Raising a lower bound with T1 and T2 operators, a few at a time: 6 electrons in 5 orbitals of MgN⁺ at 3.50 Å

MgN⁺, with its nuclei 3.50 Å apart along z. We keep 6 electrons in 5 localized ROHF/cc-pVTZ orbitals of the triplet, and freeze the other 12. Filled in the mean field: 1 = s(N), 2 = σ(Mg–N). Half filled: 3 = px(N), 4 = py(N). Empty: 5 = σ*(Mg–N).

Let a_p and b_p remove an up and a down electron from orbital p, and E_pq = a_p†a_q + b_p†b_q. Then H = Σ h_pq E_pq + ½ Σ (pq|rs) (E_pq E_rs − δ_qr E_ps) is defined by these rounded integrals, with h_pq = h_qp and (pq|rs) = (qp|rs) = (rs|pq). Any others are set to zero. That can drop small repulsion integrals. With that and the rounding, this H is only a model of the active space. Energies are in millihartree.
h11 = −3747, h22 = −2131, h33 = −3303, h44 = −3303, h55 = −2521, h12 = −86, h15 = 18, h25 = 908
(11|11) = 698, (11|22) = 359, (11|33) = 686, (11|44) = 686, (11|55) = 483, (22|22) = 303, (22|33) = 349, (22|44) = 349, (22|55) = 330, (33|33) = 730, (33|44) = 656, (33|55) = 465, (44|44) = 730, (44|55) = 465, (55|55) = 402
(12|12) = 50, (13|13) = 140, (14|14) = 140, (15|15) = 85, (23|23) = 14, (24|24) = 14, (25|25) = 149, (34|34) = 37, (35|35) = 23, (45|45) = 23
(11|15) = 13, (11|25) = −240, (22|12) = 17, (22|15) = −18, (22|25) = −59, (33|12) = 8, (33|25) = −226, (44|12) = 8, (44|25) = −226, (55|12) = 12, (55|15) = −10, (55|25) = −132
(12|15) = −65, (12|25) = −3, (13|23) = 5, (13|35) = −4, (14|24) = 5, (14|45) = −4, (15|25) = −4, (23|35) = −17, (24|45) = −17

E₀ is the lowest energy of this finite-basis H for 6 electrons with total spin 1. ⟨H⟩ is linear in the moments γ_pq = ⟨E_pq⟩ and Γ(pq|rs) = ⟨E_pq E_rs⟩ − δ_qr γ_ps, the spin-free one- and two-electron reduced density matrices (RDMs). As H is real, we can take the state to be real, with γ_pq = γ_qp and Γ(pq|rs) = Γ(rs|pq) = Γ(qp|sr). Minimizing ⟨H⟩ over all values of the moments that meet a chosen set of necessary conditions is a semidefinite program, and gives a lower bound (the variational 2-RDM method, or bootstrap).

Our operators are the excitations E_pq, the triplet excitations M_pq = √6 b_p†a_q, the singlet pairs S_pq = b_q a_p + b_p a_q, the triplet pairs T_pq = √6 a_q a_p, the hole pairs S† and T†, and c_p = √2 a_p and c†. The square roots only clear fractions. Averaging a state over all directions of its spin leaves γ and Γ unchanged, so we always do so, for trial states too. Then γ and Γ determine the averages of our operators' products, through ⟨a_p†a_q⟩ = γ_pq/2, ⟨a_p†b_r†b_s a_q⟩ = [2Γ(pq|rs) + Γ(ps|rq)]/6 and ⟨a_p†a_r†a_s a_q⟩ = [Γ(pq|rs) − Γ(ps|rq)]/6, and the same with a and b exchanged.

The N-representability conditions that we impose are:
- Sum rules, two for the number of electrons and one for the total spin: Σ γ_pp = 6, Σ_r Γ(pq|rr) = 5γ_pq and Σ Γ(pq|qp) = −10.
- The square O†O has ⟨O†O⟩ ≥ 0 for every real combination O of the operators in a chosen basis, so that their moment matrix ⟨A†B⟩ is positive semidefinite. It has a block for each type of operator, and the constant 1 counts as type E. Complete blocks give the P (S, T), Q (S†, T†) and G (E, M) conditions.

For a cubic operator O, the three-body terms cancel in the anticommutator {O†, O} = O†O + OO†, which we take as its square. So ⟨{O†, O}⟩ ≥ 0 is one more condition on the same moments (Erdahl). Cubic operators in the basis get blocks of their own, with entries ⟨{A†, B}⟩. The blocks Ec and Ma hold the products E_pq c_r (spin 1/2) and M_pq a_r (spin 3/2), and if complete they give the T2 condition. Sc and Ta hold S_pq c_r (spin 1/2) and T_pq a_r (spin 3/2), and give T1. Not all are independent, as S_pq c_r + S_qr c_p + S_rp c_q = 0.

This H is small enough to diagonalize, so we do that first. To make a trial state, we take the main kets of the exact lowest state, and optimize and round their amplitudes. This trial state, which we don't normalize, gives an upper bound. In its kets, pq creates the singlet pair a_p†b_q† + a_q†b_p†, pp creates a_p†b_p†, and a lone p creates a_p†.
ψ = 200|11 22 3 4⟩ − 127|11 55 3 4⟩ − 73|11 23 4 5⟩ + 73|11 45 2 3⟩ − 30|11 25 3 4⟩ − 13|12 55 3 4⟩ + 6|22 35 1 4⟩ − 6|22 55 3 4⟩ − 4|14 22 3 5⟩ − 2|13 55 2 4⟩ + 2|14 55 2 3⟩
Its energy is U ≈ −11695.895, and its correlation energy, counted from its first ket, is 122. The orbitals hold 1.99, 1.30, 1.00, 1.00 and 0.70 electrons, each rounded separately. By the gap we mean U minus the lower bound, and by a gain or loss a rise or fall of the lower bound. We also use E₀ to judge our progress and decide when to stop.

We start with every linear and quadratic operator in the basis. The bound is then −11698.669.

At each step we look for single operators or small groups that would rule out the current minimizer, and shortlist them, mainly by cheap estimates that use ψ. We try each candidate by solving again, and keep the one that raises the bound most per operator. Those that we show or work through are picked afterwards: the winner, and a sample that favours large gains and violations. Choices are made before rounding, and ties or very near ties are broken arbitrarily. Gains, losses and computed bounds follow from the rounded gaps, so a very small gain or loss shows as zero. Moments, matrix entries, weights and other diagnostics are each rounded from unrounded values, so they can disagree in the last digits, or show as zero when small. Numbers are computed in floating point unless they are called proved. Proved bounds are rounded outwards, and the windows between them come from the printed numbers, as do percentages. By the minimizer we mean the optimal moments, taken near their analytic centre if they aren't unique.

The dual solution is a certificate: it writes ⟨H⟩ as the bound plus nonnegative terms, such as weighted squares. A term's slack is its value in ψ, so the slacks add up to the gap and show where the bound, or ψ, falls short. In a tight certificate, an operator's square can therefore have a large weight only if the operator nearly annihilates ψ. A certificate's split into squares isn't unique, so squares that we quote in different places can come from different splits. If a square averages to −v at the minimizer, forcing it up to zero should raise the bound by about kv²/2, where k is its stiffness. A new operator often gains more than that, since it allows other squares too. One extra solve gives the stiffness of every square: 1/k = gᵀ(∇²Φ)⁻¹g, where g is the gradient of that average with respect to the independent moments, and Φ = −μ Σ log det is the interior-point solver's barrier, summed over the blocks and scalar inequalities, at the central path's point with μ = gap/200.

Step 1. The gap is 2.774. We try 23 candidates, and show 8.
Terms with most slack, taking at most one from each block: the square of M12 + 0.9 M15 − 0.53 M11 + 0.3 M25 + … with weight 45 has 1.6.
(a) The minimizer has Γ(55|55) = 0.58 (0.41 in ψ) and Γ(45|54) = −0.40 (−0.33 in ψ; coefficient 23 in ⟨H⟩, counting every term with this moment). For A = E54c5, B = E24c5, C = E34c3 and D = E55c4,
⟨{A†, A}⟩ = 2γ55 + Γ(44|55) + 2Γ(45|54) − Γ(55|55) = 0.54
⟨{A†, B}⟩ = 2γ25 + 2Γ(24|45) − Γ(25|55) = 0.73, ⟨{B†, B}⟩ = 2γ22 − Γ(22|55) + 2Γ(24|42) + Γ(44|55) = 2.14
⟨{A†, C}⟩ = −Γ(35|53) = 0.40, ⟨{B†, C}⟩ = −Γ(23|35) = −0.50, ⟨{C†, C}⟩ = 2γ33 − Γ(33|33) + Γ(33|44) + 2Γ(34|43) = 1.00
⟨{A†, D}⟩ = −γ55 − Γ(55|55) = −1.22, ⟨{B†, D}⟩ = −γ25 − Γ(24|45) − Γ(25|55) = −0.56, ⟨{C†, D}⟩ = −Γ(33|55) = −0.64, ⟨{D†, D}⟩ = 2γ55 + 2Γ(55|55) = 2.45
So O = A − 0.3B − 0.3C + 0.3D has ⟨{O†, O}⟩ = −0.24, against 0.17 in ψ.
Adding E24c5, E34c3, E54c5 and E55c4 would give the enlarged matrix the lowest eigenvalue −0.19, whose eigenvector's square has stiffness 100, which suggests a gain of 1.8. They gain 1.449.
(b) The minimizer has Γ(22|55) = 0.06 (0.30 in ψ) and Γ(44|55) = 0.64 (0.70 in ψ). For A = S45c2 and B = S55c4,
⟨{A†, A}⟩ = 4 − 2γ22 − 2γ44 − 2γ55 + Γ(22|44) + Γ(22|55) + 2Γ(44|55) + 2Γ(45|54) = −0.09
⟨{A†, B}⟩ = 2γ25 + 2Γ(24|45) − 2Γ(25|55) = 0.60, ⟨{B†, B}⟩ = 8 − 4γ44 − 8γ55 + 4Γ(44|55) + 4Γ(55|55) = 3.79
So O = A − 0.2B has ⟨{O†, O}⟩ = −0.18, against 0.075 in ψ.
Adding S45c2 and S55c4 would give eigenvalue −0.19 and stiffness 30, so we expect 0.54. They gain 0.687, and separately they gain 0.040 and 0.000.
(c) The minimizer has Γ(22|55) = 0.06 (0.30 in ψ) and Γ(45|54) = −0.40 (−0.33 in ψ; coefficient 23 in ⟨H⟩). For A = E45c2 and B = E45c5,
⟨{A†, A}⟩ = 2γ44 − Γ(22|44) + Γ(22|55) + 2Γ(45|54) = −0.09
⟨{A†, B}⟩ = −Γ(24|45) − Γ(25|44) + Γ(25|55) = −0.30, ⟨{B†, B}⟩ = γ44 − Γ(44|55) + Γ(55|55) = 0.95
So O = A + 0.3B has ⟨{O†, O}⟩ = −0.18, against 0.12 in ψ.
Adding E45c2 and E45c5 would give eigenvalue −0.18 and stiffness 29, so we expect 0.47. They gain 0.701, and separately they gain 0.041 and 0.000.
Gains from other candidates: E35c2 → 0.041; E45c2 → 0.041; M22a5, M32a3 and M42a4 → 1.084; S22c3, S23c5 and S35c2 → 0.787; S22c4, S24c5 and S45c2 → 0.787.
We keep E24c5, E34c3, E54c5 and E55c4. The new certificate has E55c4 in the square of E54c5 − 0.53 E34c3 − 0.51 E24c5 + 0.2 E55c4, with weight 8.1.

Step 2. The gap is 1.325. We try 34 candidates, and show 8.
Slack in each block or other part of the certificate, leaving out any that rounds to zero: E 0.20, M 0.21, S 0.08, S† 0.31, Ec 0.53.
The minimizer has Γ(35|53) = −0.41 (−0.33 in ψ; coefficient 23 in ⟨H⟩) and Γ(22|55) = 0.18 (0.30 in ψ). For A = S35c2 and B = S22c3,
⟨{A†, A}⟩ = 4 − 2γ22 − 2γ33 − 2γ55 + Γ(22|33) + Γ(22|55) + 2Γ(33|55) + 2Γ(35|53) = 0.01
⟨{A†, B}⟩ = 2γ25 − 2Γ(22|25) − 2Γ(23|35) − 2Γ(25|33) = −0.64, ⟨{B†, B}⟩ = 8 − 8γ22 − 4γ33 + 4Γ(22|22) + 4Γ(22|33) = 3.33
So O = A + 0.2B has ⟨{O†, O}⟩ = −0.11, against 0.077 in ψ.
Adding S22c3 and S35c2 would give eigenvalue −0.11 and stiffness 14, so we expect 0.085. They gain 0.107, though neither helps alone.
Other candidates:
add | lowest eigenvector of the enlarged matrix | eigenvalue −v | eigenvector's square in ψ | k | kv²/2 | gain
E11c4 | 0.8 E54c5 − 0.5 E34c3 − 0.4 E24c5 − 0.05 E11c4 + … | −0.0082 | 0.038 | 9400 | 0.32 | 0.108
E14c1 | 0.8 E54c5 − 0.5 E34c3 − 0.4 E24c5 + 0.1 E14c1 + … | −0.0083 | 0.037 | 9300 | 0.32 | 0.110
E22c4 | 0.8 E54c5 − 0.5 E34c3 − 0.4 E24c5 − 0.05 E22c4 + … | −0.0077 | 0.039 | 9400 | 0.28 | 0.101
E24c2 | 0.7 E54c5 − 0.5 E34c3 − 0.4 E24c5 + 0.1 E24c2 + … | −0.031 | 0.051 | 250 | 0.12 | 0.196
E54c2 | 0.8 E54c5 − 0.4 E24c5 − 0.4 E34c3 + 0.1 E54c2 + … | −0.016 | 0.039 | 1700 | 0.22 | 0.162
S35c2, S55c3 | S35c2 − 0.2 S55c3 | −0.11 | 0.083 | 15 | 0.091 | 0.115
S44c2 | S44c2 | −0.012 | 0 | 25 | 0.002 | 0.022
We keep E24c2, which takes two electrons from σ(Mg–N) and py(N) and puts one into σ(Mg–N). The new certificate has E24c2 in the square of E54c5 − 0.55 E34c3 − 0.54 E24c5 + 0.08 E24c2 + …, with weight 8.1.

Step 3. The gap is 1.129. We try 33 candidates, and show 5.
Terms with most slack: the square of E54c5 − 0.55 E34c3 − 0.54 E24c5 + 0.2 E55c4 + … with weight 8.1 has 0.49; the square of M15 + 0.79 M12 + 0.13 M25 − 0.11 M11 + … with weight 48 has 0.19.
Gains from some candidates: E22c4, E25c4 and E54c2 → 0.143; E22c4 and E54c2 → 0.048; E34c2 → 0.018; E54c4 → 0.030; S44c2 → 0.028.
A larger group can help where its members can't. So when progress is slow, we may also add many of a block's operators at once, and repeatedly drop those that the certificate needs least. Of the groups along the way that are small enough for one step (never over 14) and keep over 15% of the gain that the pruning starts with, we take the one that gains most per operator. Blocks that are hardly violated or lack fewer than four operators are left out. A dash means that the operators added gain too little to be worth pruning, or that pruning left no such group. In block Ec the pruning starts from only 64 of the missing operators.
block | lowest eigenvalue if complete | missing operators | gain from all | group left by pruning | its gain | per operator
Ec | −0.061 | 120 | 1.088 | E11c3, E13c1, E22c3, E23c2, E23c5, E25c3, E42c2, E45c2, E45c5, E52c3, E53c5, E55c3 | 0.380 | 0.032
Ma | −0.0015 | 50 | 0.054 | – | – | –
Sc | −0.083 | 50 | 0.757 | S22c3, S22c4, S23c5, S24c5, S35c2, S45c2, S55c3, S55c4 | 0.505 | 0.063
We keep S22c3, S22c4, S23c5, S24c5, S35c2, S45c2, S55c3 and S55c4.

Step 4. The gap is 0.624. We try 31 candidates, and show 10.
Slack by part: E 0.02, M 0.22, S 0.02, S† 0.19, Sc 0.17.
Terms with most slack: the square of M15 + 0.81 M12 + 0.13 M25 + 0.09 M22 + … with weight 51 has 0.20; the square of S35c2 − 0.63 S23c5 − 0.35 S55c3 + 0.34 S22c3 with weight 7.3 has 0.08; the square of S13† + 0.05 S23† + … with weight 141 has 0.08.
The minimizer has γ22 = 1.308 (1.301 in ψ). For A = S35c2, B = S55c3, C = S22c3 and D = S23c1,
⟨{A†, A}⟩ = 4 − 2γ22 − 2γ33 − 2γ55 + Γ(22|33) + Γ(22|55) + 2Γ(33|55) + 2Γ(35|53) = 0.3461
⟨{A†, B}⟩ = 2γ25 + 2Γ(23|35) − 2Γ(25|55) = 0.9671, ⟨{B†, B}⟩ = 8 − 4γ33 − 8γ55 + 4Γ(33|55) + 4Γ(55|55) = 2.848
⟨{A†, C}⟩ = 2γ25 − 2Γ(22|25) − 2Γ(23|35) − 2Γ(25|33) = −0.9644, ⟨{B†, C}⟩ = 4Γ(25|25) = −2.561, ⟨{C†, C}⟩ = 8 − 8γ22 − 4γ33 + 4Γ(22|22) + 4Γ(22|33) = 2.850
⟨{A†, D}⟩ = γ15 + Γ(12|25) − Γ(13|35) − Γ(15|33) = 0.053, ⟨{B†, D}⟩ = −2Γ(15|25) = −0.113, ⟨{C†, D}⟩ = 2γ12 − 2Γ(12|22) + 2Γ(13|32) = 0.026, ⟨{D†, D}⟩ = 4 − 2γ11 − 2γ22 − 2γ33 + Γ(11|22) + Γ(11|33) + 2Γ(22|33) + 2Γ(23|32) = 1.79
So O = A − 0.2B + 0.17C − 0.04D has ⟨{O†, O}⟩ = −0.0017, against 0.0029 in ψ.
Adding S23c1 would give eigenvalue −0.0041 and stiffness 11000, so we expect 0.092. It gains 0.048.
Other candidates:
add | eigenvector | −v | in ψ | k | kv²/2 | gain
E54c4 | E54c4 | −0.0013 | 0 | 480 | <0.001 | 0.001
S11c3 | 0.7 S35c2 − 0.5 S23c5 − 0.3 S55c3 − 0.022 S11c3 + … | −0.0019 | 0.0065 | 12000 | 0.022 | 0.023
S13c5 | 0.8 S23c5 − 0.5 S35c2 + 0.3 S55c3 − 0.09 S13c5 + … | −0.0054 | 0.0041 | 3300 | 0.048 | 0.045
S14c5 | 0.8 S24c5 − 0.5 S45c2 + 0.3 S55c4 − 0.09 S14c5 + … | −0.0054 | 0.0034 | 3300 | 0.048 | 0.045
S15c3 | 0.9 S35c2 − 0.2 S23c5 − 0.2 S55c3 + 0.03 S15c3 + … | −0.00025 | 0.0055 | 8600 | <0.001 | 0.001
S24c1 | 0.8 S45c2 − 0.5 S24c5 − 0.3 S55c4 − 0.05 S24c1 + … | −0.0041 | 0.0036 | 10000 | 0.084 | 0.048
S34c2 | S34c2 | −0.0020 | 0.00010 | 9700 | 0.019 | 0.032
S35c1 | 0.8 S35c2 − 0.5 S23c5 − 0.3 S55c3 − 0.08 S35c1 + … | −0.0049 | 0.0032 | 10000 | 0.12 | 0.057
S45c1 | 0.8 S45c2 − 0.5 S24c5 − 0.3 S55c4 − 0.08 S45c1 + … | −0.0049 | 0.0032 | 9900 | 0.12 | 0.057
We keep S35c1, which takes three electrons from s(N), px(N) and σ*(Mg–N).

Step 5. The gap is 0.567. We try 32 candidates, and show 9.
(a) The minimizer has γ55 = 0.700 (0.704 in ψ). For A = E53c3,
⟨{A†, A}⟩ = γ55 + Γ(33|33) − Γ(33|55) = −0.0019
So O = A has ⟨{O†, O}⟩ = −0.0019, against 0 in ψ.
Adding E53c3 would give eigenvalue −0.0019 and stiffness 470, so we expect 0.001. It gains 0.001.
(b) The minimizer has γ22 = 1.308 (1.301 in ψ) and Γ(44|55) = 0.700 (0.704 in ψ). For A = S45c2, B = S55c4, C = S22c4 and D = S45c1,
⟨{A†, A}⟩ = 4 − 2γ22 − 2γ44 − 2γ55 + Γ(22|44) + Γ(22|55) + 2Γ(44|55) + 2Γ(45|54) = 0.3462
⟨{A†, B}⟩ = 2γ25 + 2Γ(24|45) − 2Γ(25|55) = 0.9666, ⟨{B†, B}⟩ = 8 − 4γ44 − 8γ55 + 4Γ(44|55) + 4Γ(55|55) = 2.841
⟨{A†, C}⟩ = 2γ25 − 2Γ(22|25) − 2Γ(24|45) − 2Γ(25|44) = −0.9640, ⟨{B†, C}⟩ = 4Γ(25|25) = −2.558, ⟨{C†, C}⟩ = 8 − 8γ22 − 4γ44 + 4Γ(22|22) + 4Γ(22|44) = 2.849
⟨{A†, D}⟩ = −2γ12 + Γ(12|44) + Γ(12|55) = 0.037, ⟨{B†, D}⟩ = 2γ15 + 2Γ(14|45) − 2Γ(15|55) = −0.071, ⟨{C†, D}⟩ = −2Γ(12|52) = 0.014, ⟨{D†, D}⟩ = 4 − 2γ11 − 2γ44 − 2γ55 + Γ(11|44) + Γ(11|55) + 2Γ(44|55) + 2Γ(45|54) = 0.75
So O = A − 0.2B + 0.17C − 0.07D has ⟨{O†, O}⟩ = −0.0021, against 0.0023 in ψ.
Adding S45c1 would give eigenvalue −0.0045 and stiffness 11000, so we expect 0.11. It gains 0.052.
Gains from other candidates: S11c3 → 0.018; S12c4, S14c5 and S15c4 → 0.088; S14c5 → 0.042; S23c1 → 0.018; S24c1 → 0.043; S33c2 → 0.000; S44c1 → 0.001.
We keep S45c1, which takes three electrons from s(N), py(N) and σ*(Mg–N). The new certificate has S45c1 in the square of S45c2 − 0.63 S24c5 − 0.36 S55c4 − 0.1 S45c1 + …, with weight 7.3.

Step 6. The gap is 0.515. We try 29 candidates, and show 13.
(a) The minimizer has γ22 = 1.308 (1.301 in ψ). For A = S33c2,
⟨{A†, A}⟩ = 8 − 4γ22 − 8γ33 + 4Γ(22|33) + 4Γ(33|33) = −0.0039
So O = A has ⟨{O†, O}⟩ = −0.0039, against 0 in ψ.
Adding S33c2 would give eigenvalue −0.0039 and stiffness 29, so we expect less than 0.001. It gains 0.000.
(b) The minimizer has γ22 = 1.308 (1.301 in ψ). For A = S34c2,
⟨{A†, A}⟩ = 4 − 2γ22 − 2γ33 − 2γ44 + Γ(22|33) + Γ(22|44) + 2Γ(33|44) + 2Γ(34|43) = −0.0020
So O = A has ⟨{O†, O}⟩ = −0.0020, against 0.00010 in ψ.
Adding S34c2 would give eigenvalue −0.0020 and stiffness 11000, so we expect 0.022. It gains 0.032.
(c) The minimizer has γ22 = 1.308 (1.301 in ψ). For A = S44c2,
⟨{A†, A}⟩ = 8 − 4γ22 − 8γ44 + 4Γ(22|44) + 4Γ(44|44) = −0.0039
So O = A has ⟨{O†, O}⟩ = −0.0039, against 0 in ψ.
Adding S44c2 would give eigenvalue −0.0039 and stiffness 29, so we expect less than 0.001. It gains 0.000.
Gains from other candidates: E54c4 → 0.000; S11c3 → 0.018; S11c4 → 0.018; S11c4, S14c2 and S14c5 → 0.047; S12c3 → 0.006; S13c2 → 0.003; S13c5 → 0.011; S14c2 → 0.003; S24c1 → 0.017; S44c1 → 0.000.
We keep S34c2, which takes three electrons from σ(Mg–N), px(N) and py(N).

Step 7. The gap is 0.483. We try 29 candidates, and show 10.
add | eigenvector | −v | in ψ | k | kv²/2 | gain
E54c4 | E54c4 | −0.00091 | 0 | 450 | <0.001 | 0.000
S11c4 | 0.7 S45c2 − 0.5 S24c5 − 0.3 S55c4 − 0.02 S11c4 + … | −0.0015 | 0.0030 | 20000 | 0.023 | 0.017
S11c4, S14c2, S14c5 | 0.8 S24c5 − 0.4 S45c2 + 0.3 S55c4 − 0.3 S22c4 + … | −0.0051 | 0.0010 | 4900 | 0.064 | 0.046
S12c3 | 0.8 S35c2 − 0.4 S23c5 − 0.3 S55c3 − 0.03 S12c3 + … | −0.00066 | 0.0019 | 19000 | 0.004 | 0.006
S12c4, S14c5 | 0.8 S24c5 − 0.4 S45c2 + 0.3 S55c4 − 0.3 S22c4 + … | −0.0044 | 0.0011 | 4500 | 0.044 | 0.036
S14c2, S14c5 | 0.8 S24c5 − 0.4 S45c2 + 0.3 S55c4 − 0.3 S22c4 + … | −0.0037 | 0.0014 | 4400 | 0.030 | 0.028
S23c1 | 0.7 S35c2 − 0.5 S23c5 − 0.4 S35c1 + 0.2 S23c1 + … | −0.0015 | 0.0027 | 11000 | 0.012 | 0.016
S24c1 | 0.7 S45c2 − 0.5 S24c5 − 0.4 S45c1 + 0.2 S24c1 + … | −0.0015 | 0.0025 | 11000 | 0.012 | 0.016
S33c2 | S33c2 | −0.0026 | 0 | 28 | <0.001 | 0.000
S44c2 | S44c2 | −0.0026 | 0 | 28 | <0.001 | 0.000
We keep S12c4 and S14c5.

Step 8. The gap is 0.447. We try 27 candidates, and show 8.
Slack by part: E 0.018, M 0.203, S 0.002, S† 0.171, T† 0.001, Sc 0.052.
add | eigenvector | −v | in ψ | k | kv²/2 | gain
E53c3 | E53c3 | −0.0018 | 0 | 450 | 0.001 | 0.000
S11c3 | 0.7 S35c2 − 0.5 S23c5 − 0.3 S55c3 − 0.019 S11c3 + … | −0.0015 | 0.0029 | 23000 | 0.026 | 0.017
S11c4 | 0.7 S45c2 − 0.6 S24c5 − 0.3 S55c4 − 0.017 S11c4 + … | −0.0011 | 0.00082 | 27000 | 0.016 | 0.013
S13c5 | 0.9 S23c5 − 0.3 S35c2 + 0.3 S55c3 − 0.08 S13c5 + … | −0.0020 | 0.0028 | 3900 | 0.008 | 0.009
S23c1 | 0.7 S35c2 − 0.5 S23c5 − 0.4 S35c1 + 0.2 S23c1 + … | −0.0014 | 0.0027 | 13000 | 0.013 | 0.016
S33c1 | S33c1 | −0.0012 | 0 | 1200 | 0.001 | 0.000
S33c2 | S33c2 | −0.0061 | 0 | 29 | 0.001 | 0.000
S44c1 | S44c1 | −0.0011 | 0 | 1200 | 0.001 | 0.000
We keep S11c3, which takes three electrons from s(N) and px(N).

Step 9. The gap is 0.430. We try 31 candidates, and show 4.
Gains from some candidates: E53c3 → 0.001; S11c4 → 0.012; S33c2 → 0.001; S44c3 → 0.001.
We again add many operators at once and prune them. In block Ec the pruning starts from only 64 of the missing operators.
block | lowest eigenvalue if complete | missing operators | gain from all | group left by pruning | its gain | per operator
Ec | −0.0074 | 120 | 0.389 | E11c5, E12c1, E12c2, E12c5, E15c2, E15c5, E21c5, E22c1, E22c5, E25c2, E32c3, E42c4, E52c5 | 0.171 | 0.013
Ma | −0.0013 | 50 | 0.047 | M11a2, M11a5, M12a5, M21a2, M21a5, M31a3, M41a4, M51a2, M51a5 | 0.045 | 0.0050
Sc | −0.0078 | 36 | 0.058 | S11c2, S11c4, S15c3, S22c1, S25c1, S55c1 | 0.028 | 0.0047
We keep E11c5, E12c1, E12c2, E12c5, E15c2, E15c5, E21c5, E22c1, E22c5, E25c2, E32c3, E42c4 and E52c5.

Step 10. The gap is 0.259. We try 50 candidates, and show 7.
Slack by part: E 0.018, M 0.027, S 0.002, S† 0.126, T† 0.001, Ec 0.042, Sc 0.043.
Terms with most slack: the square of S13† + 0.06 S23† + … with weight 139 has 0.06; the square of E12c2 + 0.89 E12c5 + 0.88 E15c2 + 0.49 E25c2 + … with weight 31 has 0.042.
add | eigenvector | −v | in ψ | k | kv²/2 | gain
E35c3 | 0.6 E12c2 + 0.4 E12c5 + 0.4 E15c2 − 0.015 E35c3 + … | −0.00010 | 0.00038 | 2300000 | 0.012 | 0.008
S12c3, S13c5 | 0.7 S23c5 − 0.5 S35c2 − 0.3 S22c3 + 0.3 S55c3 + … | −0.0033 | 0.00079 | 5600 | 0.030 | 0.028
S12c3, S15c3 | 0.7 S23c5 − 0.5 S35c2 − 0.3 S22c3 + 0.3 S55c3 + … | −0.0032 | 0.00076 | 5800 | 0.030 | 0.028
S13c2, S13c5 | 0.7 S23c5 − 0.5 S35c2 − 0.3 S22c3 + 0.3 S55c3 + … | −0.0031 | 0.00089 | 5600 | 0.027 | 0.025
S23c1 | 0.8 S35c2 − 0.4 S23c5 − 0.3 S55c3 + 0.1 S23c1 + … | −0.00023 | 0.0024 | 50000 | 0.001 | 0.002
S33c2 | S33c2 | −0.0044 | 0 | 29 | <0.001 | 0.000
S44c5 | S44c5 | −0.0024 | 0 | 29 | <0.001 | 0.000
We keep S12c3 and S13c5.

Step 11. The gap is 0.231. We try 49 candidates, and show 7.
add | eigenvector | −v | in ψ | k | kv²/2 | gain
E22c2 | 0.5 E12c5 + 0.5 E15c2 + 0.5 E12c2 + 0.06 E22c2 + … | −0.000049 | 0.00046 | 2000000 | 0.002 | 0.002
E22c2, E44c1, E55c2 | 0.7 E12c2 + 0.4 E15c5 + 0.3 E12c5 + 0.3 E15c2 + … | −0.00040 | 0.00034 | 200000 | 0.016 | 0.031
E45c4 | 0.6 E12c2 + 0.4 E12c5 + 0.4 E15c2 − 0.014 E45c4 + … | −0.000081 | 0.00035 | 3000000 | 0.010 | 0.007
S11c4 | 0.7 S45c2 − 0.5 S24c5 − 0.3 S55c4 − 0.014 S11c4 + … | −0.00079 | 0.00065 | 50000 | 0.016 | 0.009
S33c2 | S33c2 | −0.0017 | 0 | 30 | <0.001 | 0.000
S33c4 | 0.7 S45c2 − 0.6 S33c4 − 0.4 S24c5 − 0.2 S55c4 + … | −0.00044 | 0.00065 | 4900 | <0.001 | 0.000
S44c1 | S44c1 | −0.00024 | 0 | 1700 | <0.001 | 0.000
We keep E22c2, E44c1 and E55c2.

Step 12. The gap is 0.200. We try 36 candidates, and show 7.
add | eigenvector | −v | in ψ | k | kv²/2 | gain
E23c3 | E23c3 + … | −0.00053 | 0.000003 | 470 | <0.001 | 0.000
E25c1 | 0.6 E12c5 + 0.6 E15c2 + 0.4 E12c2 + 0.03 E25c1 + … | −0.00011 | 0.00014 | 420000 | 0.003 | 0.004
S11c4 | 0.7 S45c2 − 0.6 S24c5 − 0.3 S55c4 − 0.014 S11c4 + … | −0.00070 | 0.00063 | 61000 | 0.015 | 0.008
S24c1 | 0.7 S45c2 − 0.5 S24c5 − 0.3 S55c4 + 0.1 S24c1 + … | −0.00046 | 0.00058 | 39000 | 0.004 | 0.005
S33c1 | S33c1 | −0.00080 | 0 | 1800 | 0.001 | 0.000
S33c5 | S33c5 | −0.0012 | 0 | 29 | <0.001 | 0.000
S44c2 | S44c2 | −0.0046 | 0 | 29 | <0.001 | 0.000
We keep S11c4, which takes three electrons from s(N) and py(N).

Step 13. The gap is 0.192. We try 35 candidates, and show 7.
Terms with most slack: the square of S13† + 0.08 S23† − 0.03 S35† with weight 140 has 0.056; the square of E12c2 + 0.52 E15c5 + 0.37 E12c5 + 0.37 E15c2 + … with weight 72 has 0.025.
add | eigenvector | −v | in ψ | k | kv²/2 | gain
E25c1 | 0.6 E12c5 + 0.6 E15c2 + 0.5 E12c2 + 0.03 E25c1 + … | −0.00010 | 0.00013 | 450000 | 0.002 | 0.004
E41c4 | 0.7 E12c2 + 0.4 E15c5 + 0.3 E12c5 − 0.005 E41c4 + … | −0.000024 | 0.00020 | 12000000 | 0.003 | 0.002
E52c1 | 0.6 E12c5 + 0.6 E15c2 + 0.4 E12c2 − 0.019 E52c1 + … | −0.00010 | 0.00013 | 410000 | 0.002 | 0.003
S33c1 | S33c1 | −0.00084 | 0 | 1800 | 0.001 | 0.000
S33c5 | S33c5 | −0.0020 | 0 | 29 | <0.001 | 0.000
S34c5 | S34c2 − 0.1 S34c5 | −0.000014 | 0.00010 | 190000 | <0.001 | 0.000
S44c2 | S44c2 | −0.0053 | 0 | 29 | <0.001 | 0.000
We keep E25c1, which takes two electrons from s(N) and σ*(Mg–N) and puts one into σ(Mg–N).

Step 14. The gap is 0.188. We try 34 candidates, and show 7.
add | eigenvector | −v | in ψ | k | kv²/2 | gain
E15c1 | 0.5 E15c2 + 0.5 E15c1 + 0.5 E12c5 − 0.3 E15c5 + … | −0.000039 | 0.000095 | 200000 | <0.001 | 0.000
E25c5 | 0.7 E12c5 + 0.7 E15c2 + 0.2 E25c2 − 0.05 E25c5 + … | −0.000093 | 0.00013 | 200000 | 0.001 | 0.003
S24c1 | 0.8 S45c2 − 0.5 S24c5 + 0.3 S22c4 + 0.04 S24c1 + … | −0.000041 | 0.00052 | 99000 | <0.001 | 0.001
S33c1 | S33c1 | −0.00031 | 0 | 2000 | <0.001 | 0.000
S33c4 | 0.7 S33c4 − 0.6 S45c2 + 0.4 S24c5 + 0.2 S55c4 + … | −0.00070 | 0.00034 | 3200 | 0.001 | 0.000
S33c5 | S33c5 | −0.0025 | 0 | 29 | <0.001 | 0.000
S44c2 | S44c2 | −0.0047 | 0 | 30 | <0.001 | 0.000
We keep E25c5, which takes two electrons from σ*(Mg–N) and puts one into σ(Mg–N).

At step 14 we also tried adding many operators at once and pruning them, but got no better small group. With 40 operators added, the bound is −11696.080 and the gap is 0.185. We stop here, after trying one more step and undoing it, because its best candidate, E52c1, would gain only 0.002. Adding many operators at once and pruning them gives no better small group.

To judge what completing one block would gain, we can add up kv²/2 over the negative eigenvectors that it would have at the last minimizer:
block | lowest eigenvalue | Σ kv²/2 | gain
Ec | −0.0015 | 0.076 | 0.144
Ma | −0.000094 | <0.001 | 0.001
Sc | −0.0044 | 0.007 | 0.011
Ta | 0.27 | 0 | 0.000
Completing every cubic block would leave a gap of 0.041.

To see which of the first 13 choices still matter, we take each out of the final basis in turn:
operators | gain when added | loss if removed now
E24c5, E34c3, E54c5, E55c4 | 1.449 | 0.000
E24c2 | 0.196 | 0.000
S22c3, S22c4, S23c5, S24c5, S35c2, S45c2, S55c3, S55c4 | 0.505 | 0.538
S35c1 | 0.057 | 0.041
S45c1 | 0.052 | 0.041
S34c2 | 0.032 | 0.015
S12c4, S14c5 | 0.036 | 0.029
S11c3 | 0.017 | 0.008
E11c5, E12c1, E12c2, E12c5, E15c2, E15c5, E21c5, E22c1, E22c5, E25c2, E32c3, E42c4, E52c5 | 0.171 | 0.202
S12c3, S13c5 | 0.028 | 0.028
E22c2, E44c1, E55c2 | 0.031 | 0.033
S11c4 | 0.008 | 0.007
E25c1 | 0.004 | 0.006

Call an orbital full if it holds over 1.5 electrons in ψ, empty if under 0.5, and otherwise half-full. This is what the bound loses when a whole class of operators is taken out of the basis, leaving aside the constant and any linear operators:
block | takes electrons from | puts them into | operators | loss
Ec | full, half-full | full | 2 | 0.175
Ec | half-full, half-full | full | 4 | 0.202
Ec | full, half-full | half-full | 4 | 0.063
Ec | half-full, half-full | half-full | 13 | 0.202
Sc | full, full, half-full | – | 2 | 0.015
Sc | full, half-full, half-full | – | 6 | 0.161
Sc | half-full, half-full, half-full | – | 9 | 0.538

The sum-of-squares certificate for the conditions that we chose, rounded to rational numbers and verified in exact arithmetic, proves E₀ ≥ −11696.080. These are some of its main squares:
weight | operator | slack
73 | E22 + 0.82 E11 + 0.81 E25 − 3.41 + … | 0.010
11 | E25 + 0.64 E52 − 0.28 E55 + 0.5 + … | 0.001
10 | S22† + 0.68 S55† − 0.34 S25† | 0.0001
54 | E12c2 + 0.72 E12c5 + 0.72 E15c2 + 0.42 E15c5 + … | 0.021
7.4 | S45c2 − 0.59 S24c5 + 0.34 S22c4 − 0.34 S55c4 + … | 0.007
7.4 | S35c2 − 0.59 S23c5 − 0.34 S55c3 + 0.33 S22c3 + … | 0.007
To see why E12c2 and E15c5 go together, note that (E12c2)†|11 55 3 4⟩ = (E15c5)†|11 22 3 4⟩. These kets have amplitudes −127 and 200 in ψ, so they cancel in the adjoint of E12c2 + 0.64 E15c5. Its square averages to 0.0039 in ψ, against 0.41 for E12c2 alone.
Note that S45c2|11 45 2 3⟩ = −S55c4|11 55 3 4⟩ and S45c2|11 25 3 4⟩ = −0.5 S55c4|11 55 3 4⟩. In ψ, |11 45 2 3⟩, |11 25 3 4⟩ and |11 55 3 4⟩ have amplitudes 73, −30 and −127, so they cancel in S45c2 − 0.46 S55c4. Its square averages to 0.064 in ψ, against 0.34 for S45c2 alone.
Note that S23c5|11 23 4 5⟩ = −S55c3|11 55 3 4⟩ and S23c5|11 25 3 4⟩ = −0.5 S55c3|11 55 3 4⟩. In ψ, |11 23 4 5⟩, |11 25 3 4⟩ and |11 55 3 4⟩ have amplitudes −73, −30 and −127, so they cancel in S23c5 + 0.69 S55c3. Its square averages to 0.14 in ψ, against 0.79 for S23c5 alone.

With the trial state, we have proved −11696.080 ≤ E₀ ≤ −11695.894, a window of 0.186, or 0.15% of ψ's correlation energy. Our earlier diagonalization gave E₀ ≈ −11695.933, so the lower bound is off by 0.147 and the upper by 0.039.